Anisotropic two-mode Rabi model: lowest level of a sector

A doublet (σz = ±1, σ₊ = σ₋† = |↑⟩⟨↓|) couples to untruncated oscillators a and b. In units of a's quantum,
H = a†a + 0.5b†b + 2.5σz + 0.4(abσ₊ + a†b†σ₋) + 0.2(a†b†σ₊ + abσ₋).
Enclose the lowest energy E among the states that H connects to |0,0,↑⟩ (no quanta in a, none in b).

Bounds are rounded outwards (lower ones down, upper ones up). Gaps, misses and percentage errors come from the printed numbers.

abσ₋ annihilates |0,0,↑⟩, and a†b†σ₋ and a†b†σ₊ alternately generate |0,0,↑⟩, |1,1,↓⟩, |2,2,↑⟩, |3,3,↓⟩, |4,4,↑⟩, …. In this chain d(n) = ⟨n|H|n⟩ and β(n) = ⟨n−1|H|n⟩², counting sites from 0.
|2j,2j,↑⟩: d(2j) = 2j + 0.5(2j) + 2.5 = 3j + 2.5, β(2j) = 0.04(2j)².
|2j+1,2j+1,↓⟩: d(2j+1) = (2j+1) + 0.5(2j+1) − 2.5 = 3j − 1, β(2j+1) = 0.16(2j+1)².
Thus d = 2.5, −1, 5.5, 2, 8.5, 5, 11.5, 8, … and β = 0, 0.16, 0.16, 1.44, 0.64, 4, 1.44, 7.84, ….

For any weight q > 0, a link can lower the energy by at most qψ(n)² + (β/q)ψ(n−1)², by a completed square. So H ≥ diag R, with R(n) = d(n) − q(n) − β(n+1)/q(n+1) and q(0) = 0. The weights q(2j) = 0.5(2j) and q(2j+1) = 0.16(2j+1) give
R(2j) = 3j + 2.5 − 0.5(2j) − (2j+1) = 1.5,
R(2j+1) = 3j − 1 − 0.16(2j+1) − 0.08(2j+2) = 2.52j − 1.32.
So R = 1.5, −1.32, 1.5, 1.2, 1.5, … and E ≥ R(1) = −1.32.

Now keep sites 0 to 3 exact. For the tail, q(2j) = 0.8(2j) and q(2j+1) = 0.8(2j+1) give
R(2j) = 3j + 2.5 − 0.8(2j) − 0.2(2j+1) = j + 2.3,
R(2j+1) = 3j − 1 − 0.8(2j+1) − 0.05(2j+2) = 1.3j − 1.9.
Beyond site 3, R(n) ≥ R(5) = 0.7 ≥ x = −1.0713, so there the pivots of H − x, eliminated inwards by p(n) = d(n) − x − β(n+1)/p(n+1), are at least q(n). From q(4) = 3.2, rounding down:
p(3): 3.0713 − 0.64/3.2 → 2.8713
p(2): 6.5713 − 1.44/2.8713 → 6.0697
p(1): 0.0713 − 0.16/6.0697 → 0.0449
p(0): 3.5713 − 0.16/0.0449 → 0.0078
All are positive, so E ≥ −1.0713. The state ψ = (22, −200, 13, −5) has Σψ² = 40678 and Σdψ² = 1210 − 40000 + 929.5 + 50 = −37810.5, and the links subtract 2(4400√0.16 + 2600√0.16 + 65√1.44) ≥ 5756, so ⟨H⟩ ≤ (−37810.5 − 5756)/40678 ≤ −1.071.

The coupling lowers the level by S = d(1) − E ≈ 0.0711. Each row is a separate certificate, whose pivots keep more digits than the worked ones.
last site kept | lower (pivots) | upper (chain cut there) | gap/S | time
1 | −1.144 | −1.045 | 1.4 | 3 ms
2 | −1.0716 | −1.0691 | 0.035 | 3 ms
3 | −1.07117 | −1.07102 | 0.0021 | 3 ms
4 | −1.0710749 | −1.0710695 | 7.6e-5 | 3 ms
5 | −1.07107311 | −1.07107292 | 2.7e-6 | 3 ms
6 | −1.0710730000 | −1.0710729910 | 1.3e-7 | 3 ms

The bound −1.32 misses by 350% of S, of which 19% is ⟨R⟩ − R(1) and 81% the dropped squares. Uncertified, ⟨a†a⟩ ≈ 0.993, ⟨b†b⟩ ≈ 0.993 and ⟨σz⟩ ≈ −0.967.

Second-order perturbation theory about site 1 gives −1 − 0.16/3.5 − 0.16/6.5 ≈ −1.07033, which is too high by 1.0% of S. Without the even links (rotating-wave approximation) the lowest level is in the pair |0,0,↑⟩, |1,1,↓⟩, at 0.75 − √(1.75² + 0.16) ≈ −1.04513, which is too high by 36% of S.

With the couplings scaled by λ, new round weights, and the miss and S taken from each row's upper bound:
λ | bound from the least R | E | its miss/S
0.25 | −1.02000 | [−1.00440, −1.00439] | 356%
0.5 | −1.0800 | [−1.0177, −1.0176] | 355%
1.5 | −1.700 | [−1.163, −1.162] | 332%
2 | −2.280 | [−1.301, −1.300] | 327%